Weighted cluster bounds for the depleted Kondo model on the honeycomb lattice at n = 1

Spin-½ electrons move on an infinite two-dimensional lattice with sites A and B in each cell. Each site i of kind A also has a localized spin ½, labelled i′. Each cell's bonds, with the far end's cell offset in brackets, are A–B, B–A(1,0), B–A(0,1). Each site has three bonds.

  H = −Σ_bonds t T_ij + Σ_sites J_K S_i·S_i′,

with T_ij = Σ_σ (c†_iσ c_jσ + h.c.) and S_i the spin at i. Here t = 1; J_K = 1.5 on A; J_K = 0 on B. There is n = 1 electron per site, and e is the ground-state energy per site. How well do clusters of 2 to 6 sites, and stars, bound e from below?

Bounds are rounded outwards (lower ones down, upper ones up), and levels are rounded down unless marked “about”. Unless stated otherwise, gaps and percentages come from the printed numbers.

Single bonds. Sharing each site's terms equally among its bonds writes H as a sum of two-site operators h.
  3 per cell (1 = A, 2 = B): h = −T_12 + 0.5 S_1·S_1′. With N = 0 to 4 electrons the lowest levels are 0, −0.1875 − 0.0625√265 ≥ −1.2050, −2.0134, −0.1875 − 0.0625√265 ≥ −1.2050 and 0.
The minima add, so e ≥ 3 × (−2.0134)/2 = −3.0201.

Stars. Give each site its own terms and half of each of its bonds. Its neighbours then enter through a single orbital 2, with hopping ½√(Σt²).
  A: Σt² = 3 × 1², so h = −√0.75 T_12 + 1.5 S_1·S_1′, with lowest levels 0, −0.5625 − 0.0625√273 ≥ −1.5952, −1.9215, −0.5625 − 0.0625√273 ≥ −1.5952 and 0 for N = 0 to 4.
  B: Σt² = 3 × 1², so h = −√0.75 T_12, with lowest levels 0, −0.5√3 ≥ −0.8661, −√3 ≥ −1.7321, −0.5√3 ≥ −0.8661 and 0 for N = 0 to 4.
So e ≥ [−1.9215 − 1.7321]/2 = −1.8268.

Upper bounds come from trial states. Uncorrelated sites, filled at random so as to minimize just the on-site terms, have energy −0.5625. A Fermi sea among frozen local spins (a net spin of 0.25 per site) gives e ≤ −1.5894. Separate strips holding 13/15 of the bonds, in matrix-product states of bond dimension 50, give e ≤ −1.4981. A gap is the distance from a lower bound to −1.5894, relative to the energy −0.5625 + 1.5894 = 1.0269 gained over the uncorrelated sites.

Anderson's clusters. Averaging a ground state over the lattice's symmetries keeps its energy and gives equivalent terms equal means. So if a cluster operator h has the same total coefficient, for each type of term, as one cell of H, then 2e = ⟨h⟩, which is at least the lowest level λ of h over all sectors of particle number and Sᶻ. Particle–hole symmetry makes a chemical potential unnecessary. A cluster's means refer to the lowest state of h, or to a mixture if there are several. The table gives the lower bound on e when each total is shared equally, and when the shares are optimized. Sites are named by position, so B10 is site B of cell (1,0).
row | sites | shape | bonds | largest sector | equal weights | optimized | gap | seconds
(a) | A00 B00 A01 | path | 2 | 28 | −2.3360 | −2.3360 | 73% | <0.1
(b) | A00 B00 A01 A10 | star | 3 | 173 | −2.0352 | −2.0352 | 43% | <0.1
(c) | A01 B01 A10 B10 A11 | path | 4 | 650 | −2.1911 | −2.0862 | 48% | 0.4
(d) | A00 B00 A01 B01 A10 | tree | 4 | 650 | −2.1221 | −1.9567 | 36% | 0.6
(e) | B00 A01 B01 A10 B10 A11 | 6-ring | 6 | 2136 | −2.0354 | −2.0354 | 43% | 0.6
(f) | A01 B01 A02 B10 A11 B11 | tree | 5 | 2136 | −1.9655 | −1.7703 | 18% | 2
With equal weights (c), (d) and (e) each lose to some smaller cluster. Optimized, (d) with 5 sites beats every equal-weight row. At equal size, optimized (f) beats (e) despite having fewer bonds.

Number the sites as listed, from 1. Row (c) has bonds 12 25 34 45. Its optimized weights round to
  h = −0.62(T_12 + T_34)/2 − 2.38(T_25 + T_45)/2 + 0.13(S_1·S_1′ + S_3·S_3′)/2 + 1.37 S_5·S_5′.
With 0, 1, 2, … electrons the lowest levels are about 0.00, −2.29, −3.49, −3.82, −4.11, −4.172, −4.11, −3.82, −3.49, −2.29, 0.00. The proved minimum gives e ≥ −4.1723/2 ≥ −2.0862.

Row (d) has bonds 12 23 25 34. Its optimized weights round to
  h = −1.4(T_12 + T_25)/2 − 1.18 T_23 − 0.42 T_34 + 0.27(S_1·S_1′ + S_5·S_5′)/2 + 1.23 S_3·S_3′.
The levels are about 0.00, −1.96, −3.25, −3.77, −3.85, −3.913, −3.85, −3.77, −3.25, −1.96, 0.00. The proved minimum gives e ≥ −3.9134/2 = −1.9567.

Row (f) has bonds 12 23 25 45 56. In its certificate, h is the sum over rows of the coefficient times the average of the operators.
operators | equal share | mean at equal shares (uncertified) | optimized coefficient, rounded
T_ij, total −3:
  T_12, T_23 | 2/5 | 1.28 | 0
  T_25 | 1/5 | 0.69 | −1
  T_45, T_56 | 2/5 | 1.31 | −2
S_i·S_i′ on A, total 1.5:
  S_1·S_1′, S_3·S_3′ | 2/3 | −0.38 | 0
  S_5·S_5′ | 1/3 | −0.06 | 1.5
The levels are about 0.00, −2.38, −3.541, −3.541, −3.541, −3.541, −3.541, −3.541, −3.541, −3.541, −3.541, −2.38, 0.00. The proved minimum gives e ≥ −3.5406/2 = −1.7703. Equal weights let ⟨T_45⟩ exceed ⟨T_25⟩ by 0.62, and the optimum brings both to about 1.12. Sites 1 and 3 end up unused.

Reweighting (f) gains 0.1952, or 52% of its gap at equal weights. By the unrounded bounds of separate runs, reweighting only S_i·S_i′ gives 41% of that gain and only T_ij gives 28%.

The gap 0.1809 of (f) splits among the terms of H by the difference of their uncertified means:
term | coefficient per site | mean in the bound | in the best trial state | part of the gap
T_ij | −1.5 | 1.123 | 1.040 | 0.125
S_i·S_i′ on A | 0.75 | −0.114 | −0.039 | 0.056

Result: −1.7703 ≤ e ≤ −1.5894, a gap of 18%. The lower bound comes from row (f), as worked above.